Glauber dynamics of a lattice gas on the stack of honeycomb layers

Every site of the stack of honeycomb layers (each site has 3 in-plane bonds and 2 interlayer bonds) has a particle (●) or none (○). A configuration's weight has a factor 0 per in-plane bond with both ends occupied, 1/4 per interlayer bond with both ends occupied and 1/5 per particle. At rate 1 each site is redrawn given the rest. Bound the generator's least nonzero decay rate Δ, for all large periodic systems whose sides are multiples of 6 cells.

All bounds and ranges are rounded outwards (lower limits down, upper ones up). The percentage width comes from the printed bounds.

Dobrushin's bound. A one-site difference between two coupled copies heals at rate 1. It spreads to a neighbour no faster than its influence, the total variation by which it changes that neighbour's law. So Δ ≥ 1 − Σ influence. Throughout, outside neighbours are treated as independent, even if shared or adjacent, which only adds cases. A site's law, as one neighbour (the partner) changes, with one row for each value of its odds:
other neighbours | odds ●:○ without the partner | P(●) if the partner is ●, ○ | influence
in-plane bond:
in-plane ●●, interlayer ●● | 0:1 | 0, 0 | 0
in-plane ○○, interlayer ●● | 1:80 | 0, 1/81 | 1/81
in-plane ○○, interlayer ●○ | 1:20 | 0, 1/21 | 1/21
in-plane ○○, interlayer ○○ | 1:5 | 0, 1/6 | 1/6
interlayer bond:
in-plane ●●●, interlayer ● | 0:1 | 0, 0 | 0
in-plane ○○○, interlayer ● | 1:20 | 1/81, 1/21 | 20/567
in-plane ○○○, interlayer ○ | 1:5 | 1/21, 1/6 | 5/42
Here 1 − (3·1/6 + 2·5/42) gives Δ ≥ 11/42.

Pairs. Minus the generator is a sum H of projectors hₓ = 1 − (conditional average over site x), which commute unless adjacent, so H² ≥ H + Σ{h,h′} over bonds. Also {h,h′} ≥ −c(h + h′), with c the two sites' maximal correlation given the rest. The largest distinct values:
bond | their odds without each other | joint weights | c²
in-plane | 1:5, 1:5 | [[0,1], [1,5]] | 1²/(1·6·1·6) = 1/36
interlayer | 1:5, 1:5 | [[1,20], [20,100]] | 300²/(21·120·21·120) = 25/1764
So the largest c on each bond equals the largest influence, and this gains nothing on Dobrushin.

The coefficient of h may depend on the other sites, which h leaves alone. An exact check shows {h,h′} + ah + a′h′ ≥ 0 with these a, listed by the site's odds without its partner, for partner ●, ○ (a dash where h vanishes):
interlayer bond: 1:20 → 0.33, 0.04; 1:5 → 0.52, 0.1
in-plane bond: 1:80 → –, 0.02; 1:20 → –, 0.05; 1:5 → –, 0.17
Over its bonds, a site's a add up to 2·0.33 + 3·0.02 = 0.72 amid in-plane ○○○, interlayer ●●; 0.04 + 0.52 + 3·0.05 = 0.71 amid in-plane ○○○, interlayer ●○; 2·0.1 + 3·0.17 = 0.71 amid in-plane ○○○, interlayer ○○. The largest possible sum is 0.72, so Δ ≥ 0.28.

Clusters. A semidefinite program shares the products in H² among the bonds and the connected sets of k sites, so that each set's Σb{h,h′} + Σah is ≥ 0 for every boundary. Then Δ ≥ 1 − Σa, summed over the sets that contain a site.
k | shapes | boundary cases | Δ ≥ (each a constant) | Δ ≥ (each a depends on the neighbours) | unknowns in the latter | seconds
2 | 2 | 14 | 0.261 | 0.307 | 7 | 0.01
3 | 3 | 99 | 0.322 | 0.359 | 38 | 0.07
4 | 10 | 726 | 0.374 | 0.404 | 137 | 0.8
Without the positive products of non-neighbours, k = 4 gives 0.331.

Upper bound. Δ ≤ ⟨H²⟩/⟨H⟩ for any test function. Take Σεₓuₓ, with u = 1, 0 on ●, ○ and ε alternating in sign. With dₓ = hₓuₓ, the ratio is 1 + 2Σ_bonds Re(ε*ε′)⟨dd′⟩/Σ_sites |ε|²⟨d²⟩. Each average lies between its extremes over all boundary conditions of a surrounding patch:
patch | ⟨d²⟩ | ⟨dd′⟩ in-plane | ⟨dd′⟩ interlayer | Δ ≤
10 sites (0.02 s) | 0.068 to 0.139 | 0.0069 to 0.0199 | 0.0047 to 0.0149 | 0.784
14 sites (0.03 s) | 0.068 to 0.124 | 0.0069 to 0.0191 | 0.0047 to 0.0147 | 0.758
20 sites (0.7 s) | 0.0687 to 0.0946 | 0.0069 to 0.0168 | 0.0047 to 0.0118 | 0.682
Per cell, the last is 1 + (−6·0.0069 − 4·0.0047)/(2·0.0946). So 0.404 ≤ Δ ≤ 0.682, a width of 41% of the upper bound.